Bounds on ground-state correlations in the Hubbard model on the staggered dimer ladder at n = 1

Spin-½ electrons move on an infinite one-dimensional lattice with sites A, B, C and D in each cell. Each cell's bonds, with the far end's cell offset in brackets, are of three types:
  α (strong legs): A–B, D–C(1), with t = 1
  β (weak legs): C–D, B–A(1), with t = 0.7
  γ (rungs): A–C, B–D, with t = 0.5
Each site has three bonds.

  H = −Σ_bonds t T_ij + Σ_sites (U/2) q_i²,

with T_ij = Σ_σ (c†_iσ c_jσ + h.c.) and q_i = n_i − 1. Here U = 4. There is n = 1 electron per site, and e is the ground-state energy per site. What can be proved about ⟨q(A0)²⟩ and ⟨T(B0,D0)⟩ and about other local means, in any ground state averaged over the translations and point symmetries of H? Sites are named by position, so B1 is site B of cell 1.

Bounds and proved ranges are rounded outwards (lower ends down, upper ends up). Percentages and ratios come from the printed numbers.

Averaging also over spin rotations and the particle–hole symmetry changes none of the means bounded here. The state's expectation values (moments) have the given density, and obey four more kinds of constraint. Minimizing and maximizing a mean over all symmetric moments that do so is a semidefinite program, whose dual certifies the range.

Positivity: ⟨O†O⟩ ≥ 0 for every O on one bond, and for all linear combinations of the following. Operators are taken from windows: those of radius 0 to 4, counted in bonds, around the sites B0 A1 hold 2, 6, 10, 14 and 18 sites. The largest supplies c_i; b_i. That of radius 1 supplies S_i; {n_i, n_i²}; c_i c_i; c†_i c_j; c_i c_j; q_i c_j; S_i c_j; c†_i c_j c_j; S_i S_j; S_i c_l; q_i c_l. Here a pair i, j is a bond; l is two bonds from i; b_iσ = (2n_i,−σ − 1)c_iσ; S is the spin. Adjoints and all spin components are included. Positivity is also imposed for all O on the sites A0 B0 C0 D0. These involve 800 moments and give e ≥ −0.5394.

Energy: a ground state lies below every trial state. Uncorrelated sites, filled at random so as to minimize just the on-site terms, have energy 0. A Hartree–Fock state (local spins up to 0.40, hardly any net spin) gives e ≤ −0.4022. Matrix-product states of bond dimension 16, 40 and 100 give e ≤ −0.4931, −0.5090 and −0.5105. So the moments' energy is held below −0.5105.

Stationarity: ⟨[H, O]⟩ = 0 for every number-conserving O. A search among O of low degree gave 26 independent equations with no new moments, raising the bound to −0.5381. Examples follow. We write P_ij = c†_i↑ c†_i↓ c_j↓ c_j↑ + h.c., X_ij = Σ_σ (c†_iσ c_jσ + h.c.)(n_i,−σ − ½), Y_ij = Σ_σ (c†_iσ c_jσ + h.c.)(n_i,−σ − n_j,−σ)², S_ij = ½ c†_i σ c_j + h.c. (σ being the Pauli matrices) and R_kij = c†_k↑ c†_k↓ (c_i↓ c_j↑ + c_j↓ c_i↑) + h.c.
O = Σ_σ (n_i,−σ − ½) c†_iσ c_jσ − h.c., with i = B0, j = A0, gives after merging equivalent terms
  −1 + 2⟨q(A0)²⟩ − ⟨q(A0) q(B0)⟩ + 4⟨S(A0)·S(B0)⟩ + 2⟨P(A0,B0)⟩ + 2⟨Y(A0,B0)⟩ + 0.5⟨X(A0,D0)⟩ + 0.7⟨X(A0,A1)⟩ − 0.25⟨q(B0) T(A0,D0)⟩ + ⟨S(B0)·S(A0,D0)⟩ + 0.5⟨R(B0,A0,D0)⟩ − 0.35⟨q(B0) T(A0,A1)⟩ + 1.4⟨S(B0)·S(A0,A1)⟩ + 0.7⟨R(B0,A0,A1)⟩ = 0.
From the best trial state's unrounded means these terms are about −1.0000, 0.3643, 0.1318, −2.2071, 0.2636, 2.5080, 0.0019, −0.0046, 0.0189, −0.0663, 0.0379, 0.0419, −0.1742 and 0.0837, with sum −0.0002. Without stationarity, the moments found at the lowest and highest ⟨q(A0)²⟩ make it −0.90 and 0.81.
O = Σ_σ (n_i,−σ − ½) c†_iσ c_jσ − h.c., with i = D0, j = C0, gives after merging equivalent terms
  −0.7 + 1.4⟨q(A0)²⟩ + 0.5⟨X(D0,A0)⟩ − 0.7⟨q(C0) q(D0)⟩ + 2.8⟨S(C0)·S(D0)⟩ + 1.4⟨P(C0,D0)⟩ + 2⟨Y(C0,D0)⟩ + ⟨X(C0,C1)⟩ − 0.25⟨q(D0) T(B0,C0)⟩ + ⟨S(D0)·S(B0,C0)⟩ + 0.5⟨R(D0,B0,C0)⟩ − 0.5⟨q(D0) T(C0,C1)⟩ + 2⟨S(D0)·S(C0,C1)⟩ + ⟨R(D0,C0,C1)⟩ = 0.
From the best trial state's unrounded means these terms are about −0.70, 0.26, 0.03, 0.01, −0.21, 0.03, 0.59, 0.06, 0.01, −0.02, 0.01, 0.06, −0.25 and 0.12, which cancel to two decimals. Without stationarity, the moments found at the lowest and highest ⟨q(A0)²⟩ make it −0.43 and 0.33.
O = Σ_σ (n_i,−σ − ½) c†_iσ c_jσ − h.c., with i = C1, j = A1, gives after merging equivalent terms
  −0.5 + ⟨q(A1)²⟩ − 0.5⟨q(A1) q(C1)⟩ + 2⟨S(A1)·S(C1)⟩ + ⟨P(A1,C1)⟩ + 2⟨Y(A1,C1)⟩ + 0.7⟨X(A1,D1)⟩ + ⟨X(D1,A1)⟩ − 0.35⟨q(C1) T(A1,D1)⟩ + 1.4⟨S(C1)·S(A1,D1)⟩ + 0.7⟨R(C1,A1,D1)⟩ − 0.5⟨q(C1) T(D0,A1)⟩ + 2⟨S(C1)·S(D0,A1)⟩ + ⟨R(C1,D0,A1)⟩ = 0.
From the best trial state's unrounded means these terms are about −0.5000, 0.1822, 0.0045, −0.0913, 0.0091, 0.3582, 0.0027, 0.0572, 0.0083, −0.0285, 0.0166, 0.0379, −0.1326 and 0.0757, which cancel to four decimals. Without stationarity, the moments found at the lowest and highest ⟨q(A0)²⟩ make it −0.19 and 0.18.

Stability: the state is a ground state of H − μN for some chemical potential μ, so ⟨O†[H − μN, O]⟩ ≥ 0. This is imposed for linear combinations of one-site operators from the window of radius 1. Particle–hole symmetry allows μ = 0, so they may add or remove particles. For Hermitian O it is the sum rule ⟨[O, [H, O]]⟩ ≥ 0:
  O = q(A1) gives ⟨T(A1,B1)⟩ + 0.5⟨T(A1,C1)⟩ + 0.7⟨T(B0,A1)⟩ ≥ 0.

The table has the proved ranges as constraints are added, and then as some are weakened again.
constraints | ⟨q(A0)²⟩ | ⟨T(B0,D0)⟩ | seconds
single bonds and energy | 0.015 to 0.726 | −1.812 to 2.000 | <0.1
positivity and energy | 0.112 to 0.261 | 0.050 to 0.604 | 3
+ stationarity | 0.157 to 0.225 | 0.080 to 0.514 | 3
+ stability | 0.157 to 0.225 | 0.080 to 0.514 | 3
all four, with the mean-field ceiling −0.4022 | 0.111 to 0.307 | −0.187 to 0.776 | 3
no energy ceiling | 0.000 to 0.334 | −0.388 to 1.027 | 3
no energy ceiling and no stability | 0.000 to 1.000 | −1.251 to 1.248 | 2
For ⟨q(A0)²⟩, stationarity narrows the range by 54%. With no ceiling it is 4.9 times as wide, and there stability cuts 67% of the range. For ⟨T(B0,D0)⟩, stationarity narrows the range by 22%. With no ceiling it is 3.3 times as wide, and there stability cuts 43% of the range.

With all constraints, the proved ranges are these, beside uncertified values.
mean | bonds apart | proved range | best trial state | mean field
⟨q(A0)²⟩ | 0 | 0.157 to 0.225 | 0.182 | 0.173
⟨T(B0,D0)⟩ | 1 | 0.080 to 0.514 | 0.251 | 0.360
⟨T(B0,A1)⟩ | 1 | 0.317 to 0.898 | 0.414 | 0.584
⟨T(A0,B0)⟩ | 1 | 0.949 to 1.395 | 1.334 | 0.906
⟨S(B0)·S(D0)⟩ | 1 | −0.309 to 0.116 | −0.046 | −0.176
⟨S(B0)·S(A1)⟩ | 1 | −0.398 to 0.035 | −0.073 | −0.196
⟨S(A0)·S(B0)⟩ | 1 | −0.587 to −0.283 | −0.552 | −0.241
⟨S(A0)·S(D0)⟩ | 2 | −0.165 to 0.167 | 0.042 | 0.164
⟨S(A0)·S(A1)⟩ | 2 | −0.114 to 0.176 | 0.051 | 0.164
⟨q(B0) q(A1)⟩ | 1 | −0.078 to 0.006 | −0.021 | −0.043
⟨q(B0) q(D0)⟩ | 1 | −0.052 to 0.029 | −0.009 | −0.016
⟨q(A0) q(B0)⟩ | 1 | −0.149 to −0.077 | −0.132 | −0.103
⟨q(A0) q(A1)⟩ | 2 | −0.051 to 0.039 | −0.004 | −0.002
⟨P(A0,B0)⟩ | 1 | 0.080 to 0.146 | 0.132 | 0.103
⟨P(B0,A1)⟩ | 1 | −0.005 to 0.076 | 0.021 | 0.043
⟨P(B0,D0)⟩ | 1 | −0.031 to 0.052 | 0.009 | 0.016

The sign of the spin correlation is antiferromagnetic for ⟨S(A0)·S(B0)⟩, and left open for ⟨S(B0)·S(D0)⟩, ⟨S(B0)·S(A1)⟩, ⟨S(A0)·S(D0)⟩ and ⟨S(A0)·S(A1)⟩. The ranges prove, for instance, ⟨T(A0,B0)⟩ > ⟨T(B0,D0)⟩, ⟨T(A0,B0)⟩ > ⟨T(B0,A1)⟩, ⟨q(B0) q(D0)⟩ > ⟨q(A0) q(B0)⟩ and ⟨P(A0,B0)⟩ > ⟨P(B0,A1)⟩. They exclude the mean-field value of ⟨T(A0,B0)⟩ and ⟨S(A0)·S(B0)⟩. The energy itself is known to 5.4% of the 0.5105 gained over the uncorrelated sites: −0.5381 ≤ e ≤ −0.5105.